Exact dimer ground states of a spin-½ chain with two dimers per cell

Each cell n ∈ ℤ has spins aₙ, bₙ, cₙ and dₙ of length ½ (ħ = 1), in that order. With Tₙ = aₙ + bₙ and Uₙ = cₙ + dₙ,

H = D + λV, D = Σₙ [0.5 Tₙ² + 0.5 Uₙ²], V = Σₙ [bₙ·Tₙ₊₁ + bₙ·Uₙ + aₙ₊₁·Uₙ].

Singlets on these dimers have energy 0. Bracket the range −λ₋ ≤ λ ≤ λ₊ in which no state is lower.

Bounds are rounded outwards (lower ones down, upper ones up). Percentages come from the printed bounds.

If C is a spin, or a sum of spins, outside a dimer of total spin T, and has length at most ℓ, then −r T²/2 ≤ C·T ≤ ℓ T²/2, with r = 1 for ℓ = ½ and ℓ + 1 otherwise, the triplet being the worst case. H ≥ 0 as long as each dimer's term in D pays for its terms in λV.

For λ > 0, the terms of V, grouped by dimer, obey bₙ₋₁·Tₙ ≥ −Tₙ²/2 and (bₙ + aₙ₊₁)·Uₙ ≥ −2 Uₙ²/2, so λ₊ ≥ 1/2. H is also the sum of the translates of

0.38 T₂² + 0.12 T₃² + 0.15 U₁² + 0.35 U₂² + λ[0.5 b₁·T₂ + 0.5 b₂·T₃ + 0.16 b₁·U₁ + 0.84 b₂·U₂ + 0.5 a₂·U₁ + 0.5 a₃·U₂],

which on b₁…b₃ first turns negative at |λ| = 0.8216 for total spin ½, 0.8873 for 3/2, 1.2846 for 5/2 and 3.6904 for 7/2 (and no sooner for any other), so λ₊ ≥ 0.821.

Any state with ⟨λV⟩ < 0 wins once |λ| > ⟨D⟩/|⟨V⟩|. Trial states that gained little or nothing are left out. As a product state that repeats every cell, couple b₁ with c₁ to a singlet, so that ⟨b₁·c₁⟩ = −3/4; likewise d₁ with a₂. Per cell this has ⟨D⟩ = 3/2 and ⟨V⟩ = −3/2, so λ₊ ≤ 1. The best state of a finite run, with singlets elsewhere, gives λ₊ ≤ 0.9033 on a₁…b₃ (total spin 0). Matrix-product states of bond dimension χ give λ₊ ≤ 1.5063/1.7274 ≤ 0.8721 (χ = 4), 1.4648/1.7212 ≤ 0.8511 (χ = 8) and 1.4611/1.7199 ≤ 0.8496 (χ = 16). The shares printed above for b₁…b₃ are rounded, so its optimized bound below is higher. Sharing each term among its copies in a cluster, equally or optimally, gives these lower bounds on λ₊:

best cluster tried of each length | equal shares | optimized | short of 0.8496 by | time
b₁…b₂ | 0.719 | 0.719 | 15% | 0.01 s
a₁…b₂ | 0.780 | 0.780 | 8.2% | 0.02 s
a₁…c₂ | 0.780 | 0.780 | 8.2% | 0.02 s
d₁…c₃ | 0.780 | 0.780 | 8.2% | 0.04 s
b₁…b₃ | 0.719 | 0.825 | 2.9% | 0.07 s
a₁…b₃ | 0.780 | 0.825 | 2.9% | 0.1 s
b₁…d₃ | 0.630 | 0.828 | 2.5% | 0.5 s
a₁…d₃ | 0.689 | 0.831 | 2.2% | 3 s

So 0.831 ≤ λ₊ ≤ 0.8496. The lower bound comes from the row a₁…d₃, and the upper from the state with χ = 16, by separate certificates that are not printed.

For λ < 0, the terms of −V, grouped by dimer, obey −bₙ₋₁·Tₙ ≥ −(1/2) Tₙ²/2 and −(bₙ + aₙ₊₁)·Uₙ ≥ −Uₙ²/2, so λ₋ ≥ 1. H is also the sum of the translates of

(1/12) T₁² + (5/12) T₂² + 0.5 U₁² + λ[b₁·T₂ + b₁·U₁ + a₂·U₁],

which on a₁…b₂ first turns negative at |λ| = 1.2612 for total spin 1, 1.2653 for 2 and 1.3333 for 3 (and no sooner for any other), so λ₋ ≥ 1.261.

As a product state that repeats every cell, point a₁, b₁, c₁, d₁ up. Per cell this has ⟨D⟩ = 2 and ⟨V⟩ = 3/2, so λ₋ ≤ 4/3. Matrix-product states give λ₋ ≤ 1.5883/1.2158 ≤ 1.3064 (χ = 8). The shares printed above for a₁…b₂ are rounded, so its optimized bound below is higher. Clusters give these lower bounds on λ₋:

best cluster tried of each length | equal shares | optimized | short of 1.3064 by | time
b₁…b₂ | 1.236 | 1.236 | 5.4% | 0.02 s
a₁…b₂ | 1.119 | 1.262 | 3.4% | 0.03 s
b₁…d₂ | 0.923 | 1.266 | 3.1% | 0.03 s
b₁…a₃ | 1.231 | 1.268 | 2.9% | 0.04 s
b₁…b₃ | 1.236 | 1.294 | 0.95% | 0.08 s
a₁…b₃ | 1.191 | 1.294 | 0.95% | 0.2 s
b₁…d₃ | 1.049 | 1.294 | 0.95% | 0.6 s
a₁…d₃ | 1.080 | 1.294 | 0.95% | 4 s

So 1.294 ≤ λ₋ ≤ 1.3064. The lower bound comes from the row b₁…b₃, and the upper from the state with χ = 8, by separate certificates that are not printed.